Enclosing the natural occupation numbers of HSiCl

HSiCl lies in the yz plane, with z pointing from Si to Cl and H on the +y side. It has Si–H = 1.54 Å, Si–Cl = 2.11 Å and ∠HSiCl = 96°. Ĥ is the Coulomb Hamiltonian of 12 electrons (20 more are frozen) in 9 orbitals: 9a′² 10a′² 11a′² 3a″² 12a′² 13a′² of Hartree–Fock (RHF) in cc-pVDZ, and the 3 virtual combinations closest to the STO-3G space. Its rounded integrals define a finite-basis problem, not the continuum one. Energies are in mEh, with totals counted from E(RHF) = −749.011 Eh. The Fock levels are 9a′ −1091 (91% on Cl), 10a′ −673 (53% on Si), 11a′ −516 (57% on Cl), 3a″ −473 (95% on Cl), 12a′ −469 (82% on Cl), 13a′ −350 (67% on Si), 4a″ 107 (95% on Si), 14a′ 282 (76% on Si) and 15a′ 423 (59% on Si). Percentages are uncertified weights of orbitals on atoms and, below, of vectors in excitations i → a of the RHF determinant (only the largest are listed).

ψ is the lowest of 1316 ¹A′ states (in Cs), and n₁ ≥ … ≥ n₉ are the eigenvalues of its spin-summed one-electron density matrix. Given sharp floors L under its energy and β under the next level, bound them from the energies E and occupations of trial states φ: the normalized Møller–Plesset wavefunctions through a given order. Bounds are rounded outwards. Widths are taken from the printed bounds; other table entries, intermediate steps and diagnostics use unrounded values.

As an exception, sums of occupations come from their rounded bounds. The margin (±) from Weyl's inequality is rounded up.

The second ¹A′ level (83% 3a″ → 4a″), rounded down, is β = 266. A verified Cholesky factorization of Ĥ − β plus a rank-one term proves that only ψ lies below it (this step needs the whole matrix, and is not timed below). A converged Temple bound gives L ≈ −40.06448. By Eckart, the angle between φ and ψ has sin²θ ≤ (E − L)/(β − L). Half of any orbital's occupation is a probability, sin²α, and no measurement separates two states by more than their angle, so α moves by at most θ. By min–max this holds for each n_k.

Order 2 lies 1.1467 above L, so θ ≤ arcsin √(1.1467/306.064) ≈ 0.06125. Its n₇ = 0.0252 has α = 0.1125, so ψ's lies between 2 sin²(0.1125 − θ) and 2 sin²(0.1125 + θ), in [0.005, 0.060]. Its n₆ = 1.9710 has α = 1.4500, so ψ's lies between 2 sin²(1.4500 − θ) and 2 sin²(1.4500 + θ), in [1.934, 1.993]. Weyl's inequality with the trace distance gives only n₇ = 0.0252 ± 0.123, which does not even prove it positive. The last column divides by the uncertified true n₇ = 0.0394.
φ | dimension | ms to find φ | E − L | θ ≤ | true θ (uncertified) | n₆ of φ | of ψ | n₇ of φ | of ψ | width/n₇
RHF | 1 | <0.1 | 40.1 | 0.371 | 0.21 | 2 | [1.738, 2] | 0 | [0, 0.262] | 6.6
order 1 | 106 | 1 | 5.99 | 0.141 | 0.089 | 1.9850 | [1.898, 2] | 0.0136 | [0, 0.098] | 2.5
order 2 | 891 | 2 | 1.15 | 0.0613 | 0.040 | 1.9710 | [1.934, 1.993] | 0.0252 | [0.005, 0.060] | 1.4
order 3 | 1316 | 3 | 0.253 | 0.0288 | 0.019 | 1.9635 | [1.946, 1.978] | 0.0327 | [0.019, 0.049] | 0.76
order 4 | 1316 | 4 | 0.0620 | 0.0143 | 0.0090 | 1.9599 | [1.951, 1.968] | 0.0361 | [0.028, 0.045] | 0.43
order 6 | 1316 | 5 | 0.00632 | 0.00455 | 0.0023 | 1.9575 | [1.9547, 1.9601] | 0.0387 | [0.0362, 0.0413] | 0.13
order 8 | 1316 | 7 | 0.00210 | 0.00263 | 0.00080 | 1.9569 | [1.9554, 1.9585] | 0.0393 | [0.0378, 0.0408] | 0.076

With order 8's θ ≤ 0.00263:
occupation | φ's natural orbital | in φ | α | in ψ
n₁ | 90% 9a′ | 1.9998 | 1.5600 | [1.99964, 1.99987]
n₂ | 66% 12a′ | 1.9993 | 1.5522 | [1.99910, 1.99950]
n₃ | 100% 3a″ | 1.9936 | 1.5141 | [1.9929, 1.9942]
n₄ | 46% 10a′ | 1.9872 | 1.4906 | [1.9863, 1.9880]
n₅ | 45% 11a′ | 1.9794 | 1.4692 | [1.9783, 1.9805]
n₆ | 73% 13a′ | 1.9569 | 1.4236 | [1.9554, 1.9585]
n₇ | 100% 4a″ | 0.0393 | 0.1406 | [0.0378, 0.0408]
n₈ | 78% 15a′ | 0.0243 | 0.1104 | [0.0231, 0.0255]
n₉ | 78% 14a′ | 0.0203 | 0.1009 | [0.0192, 0.0214]

The weak occupations, from n₇ on, add up to [0.0801, 0.0877], while 12 less the others gives [0.0794, 0.0884]. Between 0.02 and 1.98, a common rule for choosing active orbitals, lie n₆ to n₈, and n₅ and n₉ remain undecided. Lowering L by 0.1 would widen n₇ to [0.029, 0.051], by 1 to [0.013, 0.078] and by 10 to [0, 0.198].

Varying Si–Cl, with new orbitals, order 8 gives:
Si–Cl | E − L | β − L | θ ≤ | n₆ of φ | of ψ | n₇ of φ | of ψ
1.80 Å | 0.000161 | 387 | 0.000646 | 1.9634 (13a′) | [1.96302, 1.96372] | 0.0356 (4a″) | [0.03525, 0.03594]
2.11 Å | 0.00210 | 306 | 0.00263 | 1.9569 (13a′) | [1.9554, 1.9585] | 0.0393 (4a″) | [0.0378, 0.0408]
2.50 Å | 0.0712 | 231 | 0.0176 | 1.9494 (13a′) | [1.937, 1.960] | 0.0412 (4a″) | [0.031, 0.052]
2.80 Å | 0.953 | 191 | 0.0708 | 1.9446 (13a′) | [1.888, 1.982] | 0.0414 (4a″) | [0.010, 0.092]
3.40 Å | 67.5 | 133 | 0.794 | 1.9369 (11a′) | [0.635, 2] | 0.0750 (4a″) | [0, 1.395]